Quenched free energy of a disordered hard-core gas on a chain

No two neighbouring sites of an infinite chain may both be occupied. A step adds a site, with weight u if occupied or v if empty. Steps are independently of type A with u = 2 or B with u = 6, equally likely, and v = 1 throughout. Bound γ = lim ⟨ln Z⟩/N = −βf per step.

Bounds are rounded outwards (lower ones down, upper ones up), and the gaps between them come from the printed numbers.

The state is the last site, empty or occupied. From the old state (row) to the new (column), the transfer matrices are A = [1 2; 1 0] and B = [1 6; 1 0].

By Jensen, averaging Z itself bounds γ from above: (1/2)A + (1/2)B = [1 4; 1 0] has the characteristic polynomial λ² − λ − 4 and top eigenvalue (1 + √17)/2 ≈ 2.5616, so γ ≤ 0.9407. Multiplying each type's matrix by some c > 0 only adds ⟨ln c⟩ to γ, but can improve this annealed bound (Morita). Annealing shifts the types' frequencies to 0.405 and 0.595, and c = (3, 2) counters that. It gives [5 18; 5 0]/2, with eigenvalue (5 + √385)/4 ≈ 6.1554, and subtracting (1/2) ln 3 + (1/2) ln 2 leaves γ ≤ 0.9215. Such weights on runs of 2, 3 and 4 steps give 0.92070, 0.92047 and 0.920398. From below, ln Z is convex in the entries' logarithms, so each entry may be replaced by its geometric mean: [1 3.464; 1 0] has eigenvalue 2.4272, and γ ≥ 0.8867.

End the product of matrices with the column e = (3, 1), which doesn't change γ. A step M after the k steps W multiplies Z by a weighted mean of the ratios of WMe's components to We's, whatever came earlier. So the mean logarithms of the least and greatest ratio bound γ.
k = 0: Ae = (5, 3): 5/3 to 3; Be = (9, 3): 3. So (1/2) ln(5/3) + (1/2) ln 3 ≤ γ ≤ ln 3, or 0.804 ≤ γ ≤ 1.099.
k = 1: AAe = (11, 5): 5/3 to 11/5; ABe = (15, 9): 3; BAe = (23, 5): 5/3 to 23/9; BBe = (27, 9): 3. So (1/2) ln(5/3) + (1/2) ln 3 ≤ γ ≤ (1/4) ln(11/5) + (1/2) ln 3 + (1/4) ln(23/9), or 0.804 ≤ γ ≤ 0.981.
k = 2: AAAe = (21, 11): 21/11 to 11/5; AABe = (33, 15): 3; ABAe = (33, 23): 11/5 to 23/9; ABBe = (45, 27): 3; BAAe = (41, 11): 41/23 to 11/5; BABe = (69, 15): 3; BBAe = (53, 23): 53/27 to 23/9; BBBe = (81, 27): 3. So 0.885 ≤ γ ≤ 0.981.
k = 3: AAAAe = (43, 21): 21/11 to 43/21; AAABe = (63, 33): 3; AABAe = (79, 33): 11/5 to 79/33; AABBe = (99, 45): 3; ABAAe = (63, 41): 41/23 to 21/11; ABABe = (99, 69): 3; ABBAe = (99, 53): 53/27 to 11/5; ABBBe = (135, 81): 3; BAAAe = (87, 21): 21/11 to 87/41; BAABe = (123, 33): 3; BABAe = (171, 33): 11/5 to 57/23; BABBe = (207, 45): 3; BBAAe = (107, 41): 41/23 to 107/53; BBABe = (159, 69): 3; BBBAe = (191, 53): 53/27 to 191/81; BBBBe = (243, 81): 3. So 0.885 ≤ γ ≤ 0.940.

Gaps are relative to the plain annealed bound's excess over the last row's midpoint, 0.0203.
k | sequences | γ ≥ | γ ≤ | gap | time
3 | 16 | 0.885 | 0.940 | 271% | <0.01 s
4 | 32 | 0.909 | 0.940 | 153% | <0.01 s
5 | 64 | 0.909 | 0.927 | 89% | <0.01 s
6 | 128 | 0.9169 | 0.9264 | 47% | <0.01 s
7 | 256 | 0.9169 | 0.9223 | 27% | <0.01 s
8 | 512 | 0.9193 | 0.9223 | 15% | <0.01 s
10 | 2,048 | 0.92003 | 0.92095 | 4.5% | <0.01 s
12 | 8,192 | 0.92026 | 0.92055 | 1.4% | 0.03 s
14 | 32,768 | 0.920331 | 0.920421 | 0.44% | 0.2 s
16 | 131,072 | 0.920353 | 0.920382 | 0.14% | 0.7 s
18 | 524,288 | 0.9203604 | 0.9203691 | 0.043% | 3 s

The periodic chain AB = [3 6; 1 6] grows at 0.9989 per step, above γ. Long pure stretches, with eigenvalues 2 and 3, give 0.8959, below γ.